The saturation field of the spin-1 XXZ comb

Each cell n ∈ ℤ has spins aₙ and bₙ of length 1 (ħ = 1), and

H = H₀ − h Sᶻ_total, with H₀ = Σₙ [aˣₙaˣₙ₊₁ + aʸₙaʸₙ₊₁ + 0.5 (aᶻₙaᶻₙ₊₁ + aˣₙbˣₙ + aʸₙbʸₙ) + 0.25 aᶻₙbᶻₙ].

Bracket h_sat, the least h at which the polarized state is a ground state.

Upper bounds are rounded up.

The polarized state has ⟨H₀⟩ = 0.5 × 1 + 0.25 × 1 = 0.75 per cell. A magnon (one spin lowered by a step) of momentum k costs an eigenvalue of h + T, where the Hermitian matrix T has

T_aa = −1.25 + 2 cos k, T_bb = −0.25, T_ab = 0.5.

With u = cos k, det(h + T) = h² + 2uh − 1.5h − 0.5u + 0.0625. This is h² + 0.5h − 0.4375 at k = 0 and h² − 3.5h + 0.5625 at k = π. Over all k, the largest root in h occurs at k = π. Below it a magnon lowers the energy, so h_sat ≥ h₁ = (7 + 2√10)/4 ≈ 3.331139.

For each spin let ν = s − Sᶻ and β = S⁺/√(2s). Then, summing the quadratic form over sites, H = const + β†(h + T)β + V, with

V = Σₙ [0.5 ν(aₙ)ν(aₙ₊₁) + 0.25 ν(aₙ)ν(bₙ) + (h − 1.25) ν(aₙ)(ν(aₙ) − 1)/2 + (h − 0.25) ν(bₙ)(ν(bₙ) − 1)/2].

Every part is nonnegative at h₁, so h_sat = h₁ exactly.

For comparison, H is the sum of the translates of

K = aˣ₁aˣ₂ + aʸ₁aʸ₂ + (1/2) (aᶻ₁aᶻ₂ + aˣ₁bˣ₁ + aʸ₁bʸ₁) + (1/4) aᶻ₁bᶻ₁ − h[(1/2) (aᶻ₁ + aᶻ₂) + bᶻ₁],

whose polarized state lies below all its states with 1, 2, 3 and 4 magnons beyond h ≈ 3.358, 2.566, 1.512 and 0.954 respectively (no larger number needs more than the highest of these), so h_sat ≤ 3.358. Adding to K the best terms that cancel between translates gives 3.33114.

With coupling g on aᶻₙbᶻₙ, the cluster b₁…b₃ confirms each h₁ as h_sat to 0.00001:

g | h₁ | reached at
−0.25 | (5 + 2√10)/4 ≈ 2.8311 | k = π
0.125 | (13 + 4√10)/8 ≈ 3.2061 | k = π
0.375 | (15 + 4√10)/8 ≈ 3.4561 | k = π
0.5 | (4 + √10)/2 ≈ 3.5811 | k = π
0.75 | (9 + 2√10)/4 ≈ 3.8311 | k = π
1 | (5 + √10)/2 ≈ 4.0811 | k = π